Rydberg blockade on a 6×2 array, at detuning Δ = 0

12 atoms sit on a square grid of spacing 1:
  1  2
  3  4
  5  6
  7  8
  9 10
 11 12
A radius of 2.1 blockades 34 pairs. No such pair may be doubly excited. In units of half the Rabi frequency, H = −Σ σˣᵢ − Δk on the allowed configurations, where k counts excited atoms and Δ = 0. Bound the lowest energy E₀.

Bounds, including those on Hψ/ψ, ⟨k⟩ and the cliques' levels, are rounded outwards (lower ones down, upper ones up). Widths come from the printed bounds.

Keeping the blockade only inside the cliques {1,2,3,4}, {5,6,7,8}, {9,10,11,12} enlarges the space, which can only lower the energy. Each clique is then a superatom whose drive grows as √size, with lowest level −√4 = −2, so E₀ ≥ −3×2 = −6.

Off-diagonal elements are ≤ 0, so E₀ ≥ min Hψ/ψ for any ψ > 0 (Barta). The N(k) configurations with k excitations leave at most F(k) atoms free to be excited. Take ψ = 0.5ᵏ. Then Hψ/ψ (last column) is lowest for an excited set that leaves the most free:
k | N | such a set | its free atoms | F | −k/0.5 − 0.5F ≥
0 | 1 | {} | {1…12} | 12 | −6
1 | 12 | {1} | {6…12} | 7 | −5.5
2 | 32 | {1,6} | {9,11,12} | 3 | −5.5
3 | 12 | {1,6,9} | {} | 0 | −6
So this ψ gives E₀ ≥ −6.00. From above, ψ = 0.45ᵏ weights the rows by N×0.2025ᵏ ≈ 1, 2.43, 1.31, 0.0996. The unrounded weights give ⟨k⟩ ≥ 1.105, so E₀ ≤ −(2/0.45)⟨k⟩ ≤ −4.91.

Now let ψ be any function of k. Barta gives E₀ ≥ −5.62 if every ratio r(k) = ψ(k+1)/ψ(k) has F(k)r(k) ≤ 5.62 − k/r(k−1). Rounding each down:
  r(0) = 5.62/12 → 0.4683
  r(1) = (5.62 − 1/0.4683)/7 → 0.4978
  r(2) = (5.62 − 2/0.4978)/3 → 0.5341
and finally 5.62 − 3/0.5341 ≈ 0.0031 ≥ 0. This is a tridiagonal eigenproblem with squared off-diagonals (k+1)F(k) = 12, 14, 9. Rayleigh's upper bound replaces F(k) by its mean (k+1)N(k+1)/N(k), giving 12, 2²×32/12 ≈ 10.7, 3²×12/32 ≈ 3.38.

Barta's and Rayleigh's bounds, each optimized separately, with parameters counted after symmetry and widths relative to the 5.006 that driving provably gains:
  ψ(k), from the two tridiagonal eigenvalues (3 parameters): [−5.6197, −4.9376], 14%
  a factor per excited atom (3 parameters): [−6.0000, −4.9728], 21%
  × a function of k (5 parameters): [−5.3938, −4.9880], 8.1%
  × a factor per free atom (8 parameters): [−5.0380, −5.0053], 0.65%
  × pair factors at distance 2 in the blockade graph (11 parameters): [−5.0155, −5.0056], 0.20%
  eigenvector (all 57 configurations): [−5.0061, −5.0060]

Elsewhere ψ(k) gives [−2.41, −2.29] at Δ = −4, [−9.20, −8.02] at Δ = 2 and [−60.45, −60.16] at Δ = 20. For large Δ the ends approach −3Δ − 9/Δ and −3Δ − 3.38/Δ.